The monomer–dimer gas on the stacked honeycomb lattice with two types of bond

The infinite stacked honeycomb lattice has sites A and B in each cell (r₁,r₂,r₃). With a bare letter meaning cell 0, the bonds of type 1 are the translates of A–A(0,0,1), A–B, A–B(−1,0,0) and B–B(0,0,1); those of type 2 are the translates of A–B(0,−1,0). Dimers cover bonds, no two sharing a site, with activity z on type 1 and 2z on type 2, where z = 1. Bound the pressure p = lim (ln Z)/N per site.

Bounds are rounded outwards (lower ones down, upper ones up). Gaps and percentages come from the printed numbers.

By Heilmann–Lieb the matching polynomial's roots are real, with squares x ≤ 4×5 = 20, as a path continues along bonds of total weight at most 5. So p is the mean of g(x) = ½ ln(1 + x), whose derivatives alternate in sign. By Godsil, ⟨xᵏ⟩ counts closed walks of length 2k on the tree of self-avoiding paths, each outward step weighted by its activity over z.

From any site, the paths of 1, 2, … steps weigh 6, 28, 132, 596, 2724, and the closed walks of 2, 4, … steps 6, 6² + 4×5 + 2×4 = 64, 6³ + 2×6×28 + 4×5² + 2×4² + 132 = 816, then 11364 and 166856.
With three rings of 4 bonds per cell, of total weight 6, the mean first departs from that on the tree of all non-reversing paths at k = 4: 11388 − 8×6/2 = 11364.

For k = 0, 1, …, the moments mₖ = ⟨xᵏ⟩ begin 1, 6, 64, 816, 11364, 166856, 2537968, 39592048. The means of (20 − x)xᵏ begin 14, 56, 464, 4956, 60424, 799152.

A Gauss, Radau or Lobatto rule replaces the spectrum by a few weighted nodes with the same moments up to order K, fixing none, one or both ends of x's range as nodes. The others are the roots of a polynomial that is orthogonal under the weight which vanishes at those ends. The rule integrates a Hermite interpolant of g, whose remainder has one sign, so rules with a node at 0 give lower bounds and the others upper bounds.
K = 1: Lobatto gives (7/10) g(0) + (3/10) g(20), so p ≥ 0.456.
   Gauss gives g(6), so p ≤ 0.973.
K = 2: Radau gives (7/16) g(0) + (9/16) g(32/3), so p ≥ 0.690.
   Radau gives (7/8) g(4) + (1/8) g(20) ≈ 0.7041 + 0.1903, so p ≤ 0.895.
K = 3: Lobatto gives (21/58) g(0) + (686/1189) g(58/7) + (5/82) g(20) ≈ 0 + 0.6429 + 0.0928, so p ≥ 0.735.
   Gauss, from the roots of 7x² − 108x + 200, gives 0.6541 g((54 − 2√379)/7) + 0.3459 g((54 + 2√379)/7) ≈ 0.3755 + 0.4598, so p ≤ 0.836.
K = 4: Radau, from the roots of 20x² − 399x + 1536, gives (211/768) g(0) + 0.4922 g(5.210) + 0.2331 g(14.74) ≈ 0 + 0.449 + 0.321, so p ≥ 0.770.
   Radau, from the roots of 84x² − 1085x + 1556, gives 0.5760 g(1.643) + 0.3926 g(11.27) + (211/6728) g(20) ≈ 0.280 + 0.492 + 0.048, so p ≤ 0.820.
K = 5: Lobatto, from the roots of 778x² − 13552x + 43435, gives 0.2419 g(0) + 0.45915 g(4.2344) + 0.28209 g(13.185) + 0.01683 g(20) ≈ 0 + 0.3800 + 0.3741 + 0.0256, so p ≥ 0.779.
   Gauss, from the roots of 211x³ − 5194x² + 31395x − 28130, gives 0.46568 g(1.081) + 0.36886 g(7.879) + 0.16546 g(15.66) ≈ 0.171 + 0.403 + 0.233, so p ≤ 0.807.
K = 6: Radau, from the roots of 14065x³ − 409730x² + 3359664x − 6752246, gives 0.1984 g(0) + 0.3930 g(2.985) + 0.2852656 g(9.896835) + 0.1233 g(16.25) ≈ 0 + 0.27167 + 0.34067 + 0.17557, so p ≥ 0.787.
   Radau, from the roots of 105085x³ − 2320066x² + 12190640x − 9069034, gives 0.4217 g(0.8880) + 0.36022 g(6.7139) + 0.20898 g(14.476) + 0.009091 g(20) ≈ 0.13400 + 0.36797 + 0.28623 + 0.01384, so p ≤ 0.803.

Gaps are relative to the last row's midpoint, p ≈ 0.795, and some odd K are skipped.
K | p ≥ | p ≤ | gap/p
6 | 0.787 | 0.803 | 2.0%
7 | 0.7902 | 0.7982 | 1.0%
8 | 0.7925 | 0.7970 | 0.57%
10 | 0.7939 | 0.7955 | 0.20%
12 | 0.79443 | 0.79491 | 0.060%
These rules and 12 exact moments took 0.9 s. The Mayer series begins 3 − 16 + 136 − 2841/2 ≈ −1298, with growing terms. At K = 8, knowing only x ≤ 40 gives p ≤ 0.7977, and having no ceiling p ≤ 0.7982, which multiply the gap by 1.2 and 1.3.

The covered share of the sites is ρ = ⟨zx/(1 + zx)⟩. Its derivatives in x alternate too, and the rules without the top node are Padé approximants. These are the first few.
ρ ≤ 6z/(1 + 6z) ≤ 0.8572
ρ ≥ 18z/(3 + 32z) ≥ 0.5142
ρ ≤ (42z + 200z²)/(7 + 108z + 200z²) ≤ 0.7683
ρ ≥ (120z + 1114z²)/(20 + 399z + 1536z²) ≥ 0.6312
ρ ≤ (1266z + 17660z² + 28130z³)/(211 + 5194z + 31395z² + 28130z³) ≤ 0.7248
K = 12 gives 0.6913 ≤ ρ ≤ 0.6942. The Bethe approximation, which ignores rings, gives p ≈ 0.7934, and that lies 0.13% of p below the lower bound.